Delsarte–Yudin bounds for 29 pure states on ℂP⁴ with the Riesz repulsion 1/r^(3/2)

N = 29 pure states of a system with 5 levels act as classical particles. Unit vectors x and y have the distance r = √(1 − |⟨x,y⟩|²). The energy E sums 1/r^(3/2) over all 406 pairs, and E₀ is its minimum.

Bounds are rounded outwards (lower ones down, upper ones up). Gaps come from the printed bounds, and shares of the gap are rounded so that they add up.

With t = |⟨x,y⟩|², a pair has f(t) = 1/(1 − t)^(3/4). The zonal polynomials of ℂP⁴ are P₁ = (5t − 1)/4, P₂ = (21t² − 12t + 1)/10, P₃ = (84t³ − 84t² + 21t − 1)/20, P₄ = (330t⁴ − 480t³ + 216t² − 32t + 1)/35, … By the addition theorem, each structure factor S_k = 1 + (2/29) Σ_pairs P_k(t) is a sum of squares. For h = Σ c_k P_k,
E = 420.5 c₀ − 14.5 h(1) + Σ_pairs (f − h) + 14.5 Σ_(k≥1) c_k S_k,
so E₀ ≥ 420.5 c₀ − 14.5 h(1) if h ≤ f and c₁, c₂, … ≥ 0.

Where should h touch f? The uniform moments are ⟨t^j⟩ = 1/5, 1/15, 1/35, … If S₁ to S_m vanished, a particle's 28 partners would have Σ t^j = 29⟨t^j⟩ − 1 = 24/5, 14/15, −6/35, … up to j = m. Rule m, the Gauss or Radau quadrature for these sums, puts w partners at each root t of a polynomial. As f's derivatives are nonnegative, its Hermite interpolant there is an h ≤ f. Each has c_k ≥ 0, and proves E₀ ≥ 14.5 Σ w f. The last column is the rule's own 1 + Σ w P_(m+1)(t), which no real configuration can make negative. All entries are calculated from the unrounded t and w.
m | polynomial | t (w) | f(t) | lower bound | S_(m+1)
1 | 35t − 6 | 6/35 (28) | 1.151 | 467.49 | −0.23
2 | t(36t − 7) | 0 (3.31), 7/36 (24.69) | 1.000, 1.176 | 469.0183 | 1.5
At m = 3, 42t² + 126t − 23 has a root outside (0, 1). Rule 2 has S₄ = 1.0, S₅ = 0.80, S₆ = 1.2, S₇ = 0.93, S₈ = 1.0, and nothing negative up to k = 14, so by duality those degrees add nothing.

For an explicit h of degree 2, round the nodes to 0, 0.2, 0.2 (doubled where h is tangent). Calculated unrounded and shown to 7 decimals, f's divided differences are
order 0: 1, 1.182177, 1.182177
order 1: 0.9108851, 1.1082909
order 2: 0.9870295
h = 1 + 0.9108851t + 0.9870295t(t − 0.2)
= 1 + 0.7134792t + 0.9870295t²
= 1.2084978 + 1.0219968 P₁ + 0.470014 P₂.
Here f − h = t(t − 0.2)² f⁽³⁾(ξ)/6 ≥ 0, h(1) = 2.7005086 and E₀ ≥ 469.015.

The best of 1000 numerical descents has, numerically, 2 kinds of site (24 + 5). Its pairs lie at t = 0 (×10), 1/25 (×60), 1/5 (×336), where f = 1.000, 1.031, 1.182. Its verified energy gives 469.0183 ≤ E₀ ≤ 469.0769. Random positions average 499.69, so the correlation energy (the amount that the upper bound saves) is 30.61. Relative to the correlation energy, the gap is 5.2% at degree 1 and 0.19% at 2.

Of the remaining gap of 0.0586, Σ (f − h) supplies 95.6% (all shares are uncertified, and from unrounded values). Here the trial's pairs are assigned to the relaxed optimum's nearest shell in t:
r | partners, relaxed | partners, trial | share of gap
0.898 | 24.7 | 23.17 | 3.9%
1.000 | 3.31 | 4.83 | 91.7%
The S_k supply 4.4%. Forbidding P_k at degree 2 adds the last column to the relative gap. A 0 means zero within the solvers' tolerance.
k | c_k | relaxed S_k | trial S_k | share of gap | loss
1 | 1.02 | 0 | 0 | 0% | 206%
2 | 0.464 | 0 | 0.00039 | 4.4% | 5.0%

No slack term can exceed the gap, so a ground state has every r ≥ 0.72 (by interval bounds on the last f − h; the trial's least is 0.894) and S₁ ≤ 0.0586/(14.5c₁) ≤ 0.0040.